Bosons with density-assisted hopping on the ruby lattice at filling 1

Each site of the infinite ruby lattice (the 3.4.6.4 tiling) holds any number of bosons, n = b†b. A site has 2 hexagon bonds and 2 triangle bonds.
H = −Σ_hexagon K_ij − Σ_triangle K_ij + Σ u_i, with K_ij = b_i†b_j + ½b_i†(n_i + n_j)b_j + h.c. and u = 15n(n − 1).
Bound e, the lowest energy per site at mean density ⟨n⟩ = 1.

Bounds and percentage ranges are rounded outwards (lower ends down, upper ends up). Gaps and other percentages come from the printed numbers.

Anderson's bound writes H as a sum of overlapping cluster Hamiltonians h, each at least its lowest level. Single bonds need no chemical potential here. Each h conserves N = Σ n, so small N can be diagonalized (levels at or near the minimum are rounded down, to certified floors). For the tail of large N, h is bounded by a sum of one-site floors, since K_ij ≤ κ_i + κ_j with κ = ½n + n².
A hexagon bond has h = −K₁₂ + ¼(u₁ + u₂). On |1, 1⟩, |2, 0⟩ (symmetrized) it is [0, −3; −3, 15/2]. For N = 0…2 the lowest levels are 0, −1, −1.0524. For whole n the floor is 2.75n² − 4.25n ≥ 3n − 4.5 on each end, so h ≥ 3N − 9, which is at least 0 from N = 3 on.
A triangle bond has the same h as a hexagon bond.
So e ≥ −1.0524 − 1.0524 ≥ −2.105.

For the star of bonds around a site, let h be 0.68u − 6.68n at the centre, plus the mean of 0.16u − 0.24n − K over its 2 hexagon neighbours, plus the mean of 0.16u − 0.24n − K over its 2 triangle neighbours. For N = 0…10 the lowest levels are 0, −6.829, −7.437, −7.893, −8.176, −8.2224, −7.351, −6.066, −4.409, −2.355, 0.162. For whole n the floor is 8.2n² − 17.88n ≥ 2n − 11.68 on the centre, 0.7n² − 1.57n ≥ 2n − 4.41 on each of 2 tips and 0.7n² − 1.57n ≥ 2n − 4.41 on each of 2 tips, so h ≥ 2N − 29.32, which is at least −7.32 from N = 11 on. The stars add up to H with u replaced by u − 7.16n, so e ≥ 7.16 − 8.2224 ≥ −1.063.

Trial states bound e from above. The best Gutzwiller product of one-site states that was found has probabilities P(0), P(1), … ≈ 0.062, 0.877, 0.060, 0.001, <0.001, … with |⟨b⟩| = 0.57. From its unrounded amplitudes, on-site energy 1.893 and hopping −2.11 give e ≤ −0.217. Products of clusters of 2 sites, holding 1/6 of the hexagon bonds and 1/3 of the triangle bonds, give −0.297. Those of 3 sites, holding all the triangle bonds, give −0.414. A pair gas starts from n = 1 everywhere, with energy 0. Exciting a bond to (|2, 0⟩ + |0, 2⟩)/√2 costs Δ = 30, with matrix element τ = 3 on hexagon and triangle bonds. Let ψ be the square root of a distribution that excites disjoint bonds with weight y² each, y = 0.094. As ψ ≥ 0 and no off-diagonal element of H is positive, other hops can be dropped, and a bond that is excited with probability w adds at most w(Δ − 2τ/y). The monomer–dimer recursion gives w ≥ 0.008326 and 0.008325. With 1 and 1 bonds per site that adds at most −0.563, so e ≤ −0.563.

In the table, a cluster's bonds first have equal weights within a class, each with its share of its ends. Then each u, n and bond gets its own weight. The chemical potential is optimized for every entry. Sectors up to the listed N (lower for a row's smaller clusters) are certified one by one, on symmetric states, which hold the lowest level by Perron–Frobenius. A double star is a bond and every bond that touches it. A star's rim is the bonds among its tips. 'With all neighbours' adds every adjacent site, and all bonds among them. An asterisk means that the tail's floor is reached, so a higher N could do better. Gaps from the reweighted bounds to −0.563 are relative to T = 1.06, the size of the retained hopping energy in the pair gas.
clusters | sites | N ≤ | states in the largest sector | e ≥ (equal) | e ≥ (reweighted) | gap | seconds
bonds | 2, 2 | 24 | 13 | −2.105 | −2.105 | 145% | 0.2
triangles + hexagon bonds | 3, 2 | 6 | 7 | −1.817 | −1.817 | 118% | 0.06
4-rings | 4 | 8 | 45 | −1.349 | −1.349 | 74% | 0.04
stars | 5 | 11 | 448 | −1.148 | −1.063 | 47% | 0.5
stars with their rims | 5 | 11 | 448 | −1.191 | −1.063 | 47% | 0.8
double stars | 8, 7 | 17 | 58773 | −1.049 | −0.920* | 34% | 30
bonds with all neighbours | 8, 7 | 17 | 173052 | −1.033 | −0.913* | 33% | 140

For the bonds with all neighbours, leaving the weights of n, of u or of the bonds unoptimized gives −0.977, −1.025 or −0.994. With all weights free, also making equivalent sites agree on every P(n) up to n = 4 gives −0.912. Thus −0.912 ≤ e ≤ −0.563, and the Gutzwiller bound is too high by 32% to 66% of T.

With the hopping scaled by s, using reweighted stars with their rims:
s | e ≥ | Gutzwiller e ≤ | its largest |⟨b⟩|
1/4 | −0.043 | 0.000 | 0
1/2 | −0.199 | 0.000 | 0
3/4 | −0.519 | 0.000 | 0
5/4 | −1.858 | −0.961 | 0.75
As e is concave in s, the true hopping energy at s = 1 is at least (−1.858 + 0.563)/0.25 = −5.18 and at most (−0.563 + 0.199)/0.5 = −0.728.